How low can the lattice energy of rigid-ion K₄F₂O be, over all crystal structures?

Ions are modelled as classical hard spheres with central point charges: K⁺ of radius 1.4 Å, F⁻ of radius 1.35 Å and O²⁻ of radius 1.4 Å. Two ions that don't overlap have the energy Z_i Z_j/r, with r in Å, so the unit is e²/(4πε₀ Å), about 14.4 eV. The radii only define a model, which needn't reproduce a real compound. Bound E₀, the infimum of the Ewald energy per formula unit over all periodic arrangements with the composition K₄F₂O, at any density and with any cell.

Bounds are rounded outwards (lower ones down, upper ones up), and the separate crystals' energies up. Gaps come from the printed bounds, as does the final percentage saved, which is rounded up.

Onsager spreads each charge over its ion's surface. By Newton's theorem no pair energy changes, and the total with the self-energies Z²/(2R) is a nonnegative field energy. So E₀ ≥ −(4/1.4 + 2/1.35 + 4/1.4)/2 ≈ −(2.8571 + 1.4815 + 2.8571)/2 ≥ −3.598. Shells of like sign may overlap, since that only lowers their repulsion. So the cations' shells can grow by δ if the anions' shrink by δ. The best δ solves 4/(1.4 + δ)² = 2/(1.35 − δ)² + 4/(1.4 − δ)², and δ = −0.15 gives E₀ ≥ −(4/1.25 + 2/1.5 + 4/1.55)/2 ≈ −(3.2 + 1.3333 + 2.5806)/2 ≥ −3.557.

The contact distances are K–K 2.8, K–F 2.75, K–O 2.8, F–F 2.7, F–O 2.75, O–O 2.8, and the radius ratios are 1.04 and 1.00. Each structure type (or its antitype) below has its free parameters tuned within a range and is shrunk until ions touch. Only the nearest shells are listed.
type | F around K | O around K | touching, to 0.5% | volume (Å³) | E, at most
spinel | 3 at 2.75, 1 at 4.75 | 1 at 2.80, 3 at 4.88 | K–F, K–O | 197 | −2.8394
K₂NiF₄ (c/a = 2.8) | 0.5 at 2.75, 2 at 3.64 | 1.5 at 2.80–2.81, 4 at 6.28 | K–F, K–O | 248 | −2.7577
The first is Fd-3m (origin choice 1) with a = 11.63, O at (0, 0, 0), F at (5/8, 5/8, 5/8), K at (0.389, 0.389, 0.389). Separate crystals, 2 KF (CsCl type, −0.64097 each) + K₂O (fluorite type, −1.79956), give −3.0815, which is lower.
The spinel type lies 0.7176 above the better smearing bound. No shells overlap in it, so all of that is field energy.

More generally, replace each pair energy by a smooth h_ij(r) that is no larger beyond contact. If the matrix of Fourier transforms ĥ_ij(k) is positive semidefinite, the sum of h over all pairs and self-pairs is a sum of squares over k, so E₀ ≥ −[4h_KK(0) + 2h_FF(0) + h_OO(0)]/2. A semidefinite program takes h_ij as a Gaussian-smoothed pair energy plus a polynomial in r² times a Gaussian, and interval arithmetic verifies it. Its dual is the relaxed optimum, a set of neighbour shells (uncertified, and counted only above 0.02 neighbours) that no crystal need have. Gaps are relative to the best lattice energy found.
method | F touching K | O touching K | h_KK(0), h_FF(0), h_OO(0) | lower bound | gap | seconds (per Gaussian width)
ionic radii | – | – | 0.714, 0.741, 2.857 | −3.598 | 17% | –
shifted radii | – | – | 0.8000, 0.6667, 2.5806 | −3.557 | 15% | –
degree 3 | 3.59 | 3.38 | 0.706, 0.626, 2.415 | −3.246 | 5.3% | 0.5
degree 7 | 3.12 | 3.02 | 0.7052, 0.6036, 2.3363 | −3.183 | 3.3% | 0.6
degree 15 | 3.08 | 3 | 0.70454, 0.60196, 2.33084 | −3.1765 | 3.1% | 1.5
degree 23 | 3.08 | 3 | 0.7046, 0.6018, 2.3303 | −3.1762 | 3.1% | 3.3
So −3.1762 ≤ E₀ ≤ −3.0815.

nearest shells | relaxed optimum | spinel type
K around K | 9.49 at 3.30, 17.5 at 5.04 | 3 at 3.65, 6 at 4.12
F around K | 3.08 at 2.75, 8.63 at 5.27 | 3 at 2.75, 1 at 4.75
O around K | 3 at 2.80, 8.35 at 5.33 | 1 at 2.80, 3 at 4.88
F around F | 2.2 at 3.84, 3.11 at 5.47 | 6 at 4.11, 12 at 7.12
O around F | 4.67 at 3.91, 3.15 at 5.53 | 6 at 4.82, 8 at 7.55
O around O | 6.41 at 3.97, 5.84 at 5.59 | 4 at 5.04, 12 at 8.22
Without the hard cores between like charges, the gap grows by less than a hundredth of itself.

So forming K₄F₂O from the separate crystals above can save at most 3.1% of their lattice energy.